Four particles on a line with contact forces, of masses 1, 1, 1 and 1

In the 1D continuum (ħ = 1), four particles with masses 1, 1, 1 and 1 have
H = p₁²/2 + p₂²/2 + p₃²/2 + p₄²/2 − 3δ(x₁₂) − 4δ(x₁₃) − 2δ(x₁₄) − 4δ(x₂₃) − 2δ(x₂₄) − 3δ(x₃₄).
E is the bottom of the spectrum at zero total momentum, with no exchange symmetry imposed. Here xᵢⱼ = xᵢ − xⱼ.

Final and intermediate bounds are rounded outwards (lower ones down, upper ones up). Percentage gaps come from the printed bounds.

1. Pairs. If the momentum k is conjugate to a separation x, the lowest level of ak² − gδ(x) is −g²/(4a). A sum of such terms is at least the sum of their minima, and repulsions can be dropped. If each particle splits its kinetic energy equally among its pairs, they get a = 1/3, 1/3, 1/3, 1/3, 1/3, 1/3, and E ≥ −(2·9/(1/3) + 2·16/(1/3) + 2·4/(1/3))/4 = −43.5.

2. Local energy. The kinks of ψ = exp(−(1/2)(3|x₁₂| + 4|x₁₃| + 2|x₁₄| + 4|x₂₃| + 2|x₂₄| + 3|x₃₄|)) cancel every δ. With the particles in a given order, ψ decays along each gap at a rate that sums the coefficients across it. Let Q = Σ (change of rate at a particle)²/(its mass). With rates in units of 1/2, Hψ/ψ = −(1/8)Q. Up to symmetry the orders are
1234: rates 9, 12, 7; Q = 9² + 3² + 5² + 7² = 164
1243: rates 9, 12, 11; Q = 9² + 3² + 1² + 11² = 212
1324: rates 9, 12, 7; Q = 9² + 3² + 5² + 7² = 164
1342: rates 9, 12, 9; Q = 9² + 3² + 3² + 9² = 180
1423: rates 9, 12, 11; Q = 9² + 3² + 1² + 11² = 212
3124: rates 11, 12, 7; Q = 11² + 1² + 5² + 7² = 196
By Barta's inequality a worst order, 1243, gives E ≥ −(1/8)·212 = −26.5.

3. The same ψ as a trial state. An order's weight is its relative multiplicity (1 unless marked) over the product of its rates:
Σ weights = 1/756 + 1/1188 + 1/756 + 1/972 + 1/1188 + 1/924 = 241/37422 ≤ 0.0064401,
Σ weights·Q = 164/756 + 212/1188 + 164/756 + 180/972 + 212/1188 + 196/924 = 2470/2079 ≥ 1.1880,
so E ≤ −(1/8)·1.1880/0.0064401 ≤ −23.05.

Result: −26.5 ≤ E ≤ −23.05. Relative to the trial state's total binding, 23.05, the gaps are 88.7% (equal shares) and 15.0% (local energy). Orders equivalent to 1243 hold 13.1% of ψ², and those equivalent to 1234, with the joint largest weight, hold 20.5%.

The same argument bounds each pair of fragments. Their largest Q add up to one of these values, each shown for one split:
234 and 1: 6² + 1² + 7² = 86
124 and 3: 5² + 5² = 50
123 and 4: 7² + 1² + 8² = 114
34 and 12: 3² + 3² + 3² + 3² = 36
24 and 13: 2² + 2² + 4² + 4² = 40
So the break-up threshold is at least −(1/8)·114 = −14.25, and the cluster is bound by at least 8.8.

Second case. Four particles with masses 1, 1, 1 and 1 have
H = p₁²/2 + p₂²/2 + p₃²/2 + p₄²/2 − 4δ(x₁₂) + δ(x₁₃) − 4δ(x₁₄) + δ(x₂₃) − 4δ(x₂₄) − 4δ(x₃₄).

1. Pairs. If each particle splits its kinetic energy equally among its attractive pairs, they get a = 1/2, 5/12, 5/12, 2/3, and E ≥ −(16/(1/2) + 2·16/(5/12) + 16/(2/3))/4 = −33.2.

2. Local energy. The kinks of ψ = exp(−(1/2)(4|x₁₂| − |x₁₃| + 4|x₁₄| − |x₂₃| + 4|x₂₄| + 4|x₃₄|)) cancel every δ. With rates in units of 1/2, Hψ/ψ = −(1/8)Q. Up to symmetry the orders are
1234: rates 7, 6, 12; Q = 7² + 1² + 6² + 12² = 230
1243: rates 7, 6, 2; Q = 7² + 1² + 4² + 2² = 70
1324: rates 7, 11, 12; Q = 7² + 4² + 1² + 12² = 210
1342: rates 7, 11, 7; Q = 7² + 4² + 4² + 7² = 130
1423: rates 7, 11, 2; Q = 7² + 4² + 9² + 2² = 150
3124: rates 2, 11, 12; Q = 2² + 9² + 1² + 12² = 230
By Barta's inequality a worst order, 1234, gives E ≥ −(1/8)·230 = −28.75.

3. The same ψ as a trial state.
Σ weights = 1/504 + 1/84 + 1/924 + 1/539 + 1/154 + 1/264 = 263/9702 ≤ 0.027108,
Σ weights·Q = 230/504 + 70/84 + 210/924 + 130/539 + 150/154 + 230/264 ≥ 3.6033,
so E ≤ −(1/8)·3.6033/0.027108 ≤ −16.61.

Result: −28.75 ≤ E ≤ −16.61. Relative to the trial state's total binding, 16.61, the gaps are 99.9% (equal shares) and 73.1% (local energy). Orders equivalent to 1234 hold 7.3% of ψ², and those equivalent to 1243, with the largest weight, hold 43.9%.

The same argument bounds each pair of fragments. Their largest Q (0 for one without attraction) add up to one of these values, each shown for one split:
234 and 1: 3² + 5² + 8² = 98
124 and 3: 8² + 8² = 128
123 and 4: 3² + 5² + 2² = 38
34 and 12: 4² + 4² + 4² + 4² = 64
24 and 13: 4² + 4² = 32
So the break-up threshold is at least −(1/8)·128 = −16, and the cluster is bound by at least 0.61.

Third case. Four particles with masses 1, 1, 1 and 1 have
H = p₁²/2 + p₂²/2 + p₃²/2 + p₄²/2 − 3δ(x₁₂) − δ(x₁₃) − 4δ(x₁₄) − δ(x₂₃) − 4δ(x₂₄) − 2δ(x₃₄).

1. Pairs. If each particle splits its kinetic energy equally among its pairs, they get a = 1/3, 1/3, 1/3, 1/3, 1/3, 1/3, and E ≥ −(9/(1/3) + 2/(1/3) + 2·16/(1/3) + 4/(1/3))/4 = −35.25.

2. Local energy. The kinks of ψ = exp(−(1/2)(3|x₁₂| + |x₁₃| + 4|x₁₄| + |x₂₃| + 4|x₂₄| + 2|x₃₄|)) cancel every δ. With rates in units of 1/2, Hψ/ψ = −(1/8)Q. Up to symmetry the orders are
1234: rates 8, 10, 10; Q = 8² + 2² + 10² = 168
1243: rates 8, 10, 4; Q = 8² + 2² + 6² + 4² = 120
1324: rates 8, 10, 10; Q = 8² + 2² + 10² = 168
1342: rates 8, 10, 8; Q = 8² + 2² + 2² + 8² = 136
1423: rates 8, 10, 4; Q = 8² + 2² + 6² + 4² = 120
3124: rates 4, 10, 10; Q = 4² + 6² + 10² = 152
By Barta's inequality a worst order, 1234, gives E ≥ −(1/8)·168 = −21.

3. The same ψ as a trial state.
Σ weights = 1/800 + 1/320 + 1/800 + 1/640 + 1/320 + 1/400 = 41/3200 ≤ 0.012813,
Σ weights·Q = 168/800 + 120/320 + 168/800 + 136/640 + 120/320 + 152/400 = 1.7625,
so E ≤ −(1/8)·1.7625/0.012813 ≤ −17.19.

Result: −21 ≤ E ≤ −17.19. Relative to the trial state's total binding, 17.19, the gaps are 105% (equal shares) and 22.2% (local energy). Orders equivalent to 1234 hold 9.8% of ψ², and those equivalent to 1243, with the joint largest weight, hold 24.4%.

The same argument bounds each pair of fragments. Their largest Q add up to one of these values, each shown for one split:
234 and 1: 5² + 1² + 6² = 62
124 and 3: 7² + 1² + 8² = 114
123 and 4: 4² + 4² = 32
34 and 12: 2² + 2² + 3² + 3² = 26
24 and 13: 4² + 4² + 1² + 1² = 34
So the break-up threshold is at least −(1/8)·114 = −14.25, and the cluster is bound by at least 2.94.